39 particles with the Coulomb repulsion 1/r in a periodic 3D cell

39 identical classical particles lie in a periodic cell of volume 39, which is the primitive cell of a bcc lattice. They and their images interact by v(r) = 1/r, in a uniform neutralizing background. Enclose e₀, the least value of the energy per particle e.

Bounds are rounded outwards (lower ones down, upper ones up) after allowing for numerical error, which can move even a round value. Gaps come from the printed bounds.

The edges are 3.7, 3.7, 3.7, and the wave exp(2πik·x) with indices (n₁ n₂ n₃) has k² = q/9.128, where q = n₁² + n₂² + n₃² + n₁n₂ + n₁n₃ + n₂n₃. Take Ewald's split v = s + w with s = erfc(√π r)/r, and let a hat denote the Fourier transform. Then e = b + ½ Σ s(r) + ½ Σ m ŵ(k). The first sum is over a particle's partners and images, averaged over particles, and the second over k ≠ 0, with m = |Σ exp(2πik·x)|²/1521. The constant is b = [−ŝ(0) − w(0)]/2 = −1.5. Both sums are nonnegative, so e₀ ≥ −1.5001.

A Bravais lattice fits if its reciprocal basis has integer indices with determinant ±39. The best found are:
basis | q | first three r (partners) | ½ Σ s | ½ Σ m ŵ | e, at most
(1 1 −4) (2 1 1) (1 −4 2) | 11, 11, 11 | 1.1 (8), 1.185 (4), 1.424 (2) | 0.026568 | 0.029433 | −1.4439
(0 3 −3) (3 −1 −3) (1 0 3) | 9, 10, 13 | 0.986 (2), 1.078 (2), 1.123 (2) | 0.03078 | 0.03435 | −1.4348
(0 3 0) (1 −3 3) (4 −1 −1) | 9, 10, 11 | 0.986 (2), 1.078 (2), 1.101 (2) | 0.0314 | 0.0352 | −1.4334
(0 3 0) (1 −3 3) (4 −2 −1) | 9, 10, 11 | 0.986 (2), 1.062 (2), 1.078 (2) | 0.0322 | 0.0358 | −1.4320
None of 304 numerical descents beats the first.

Following Delsarte and Yudin, move a function g(x) = Σ g_k cos(2πk·x)/39 from the first sum to the second. Both stay nonnegative if g lies below s summed over images and g_k ≥ −ŵ(k), and the bound rises by [g₀ − g(0)]/2. Linear programs find g, and Taylor bounds on boxes prove the inequality. Gaps are relative to the 0.0561 between b and the upper bound. Unused waves have g_k = 0, so their ½ Σ m ŵ is dropped, which is listed for the best trial on the same scale. The relaxed (dual) optimum can give an unused wave an impossible m ≤ −0.002, and the first with k² < 5.5 is named.
q up to | waves | lower bound | gap | dropped | violated | seconds
3 | 42 | −1.4947 | 91% | 52% | m(2 0 0) = −0.29 | 0.3
6 | 86 | −1.4817 | 67% | 52% | m(3 0 −1) = −0.095 | 0.3
11 | 224 | −1.4699 | 46% | 9.7% | m(4 1 −2) = −0.011 | 0.7
22 | 626 | −1.4472 | 5.9% | under 0.1% | m(5 1 −2) = −0.12 | 1.3
33 | 1156 | −1.4466 | 4.8% | under 0.1% | m(7 −1 −2) = −0.028 | 5.0
44 | 1744 | −1.4465 | 4.6% | under 0.1% | m(6 3 −3) = −0.039 | 8.6
So −1.4465 ≤ e₀ ≤ −1.4439.

Some waves of the best certificate, with m averaged over those related by symmetry (uncertified; 0 means zero within the solvers' tolerance):
indices | number | q | k | ŵ | ŵ + g_k | m, relaxed | m, trial
(1 0 0) | 12 | 1 | 0.331 | 2.06 | 2.05 | 0 | 0
(1 1 −1) | 6 | 2 | 0.468 | 0.730 | 0.709 | 0 | 0
(2 0 −1) | 24 | 3 | 0.573 | 0.345 | 0.318 | 0 | 0
(2 0 0) | 12 | 4 | 0.662 | 0.183 | 0.156 | 0 | 0
(2 1 −1) | 24 | 5 | 0.740 | 0.104 | 0.0773 | 0 | 0
(3 −1 −1) | 8 | 6 | 0.811 | 0.0614 | 0.0362 | 0 | 0
(3 0 −1) | 48 | 7 | 0.876 | 0.0373 | 0.0172 | 0 | 0
(2 2 −2) | 6 | 8 | 0.936 | 0.0231 | 0.00564 | 0 | 0
(3 0 0) | 12 | 9 | 0.993 | 0.0146 | 0.0025 | 0 | 0
(3 1 −2) | 24 | 9 | 0.993 | 0.0146 | 0.0016 | 0 | 0
(3 1 −1) | 24 | 10 | 1.047 | 0.00930 | 0 | 0.0092 | 0
(4 −1 −1) | 24 | 11 | 1.098 | 0.00599 | 0 | 0.20 | 0.33
(4 0 −2) | 24 | 12 | 1.147 | 0.00389 | 0 | 0.13 | 0
(3 2 −2) | 24 | 13 | 1.193 | 0.00255 | 0 | 0.19 | 0.17
(4 0 −1) | 48 | 13 | 1.193 | 0.00255 | 0 | 0.013 | 0
(4 1 −2) | 48 | 15 | 1.282 | 0.00111 | 0.00046 | 0 | 0
(3 3 −3) | 6 | 18 | 1.404 | 0.000329 | 0.0011 | 0 | 0.33
Over all waves, and from unrounded values, the trial's ½ Σ (ŵ + g_k) m is 44% of the gap, with 44% from (3 3 −3), and its pairs' s − g is the rest.

The infinite bcc crystal has e = −1.4442. That lies within the enclosure, so no frustration is proved.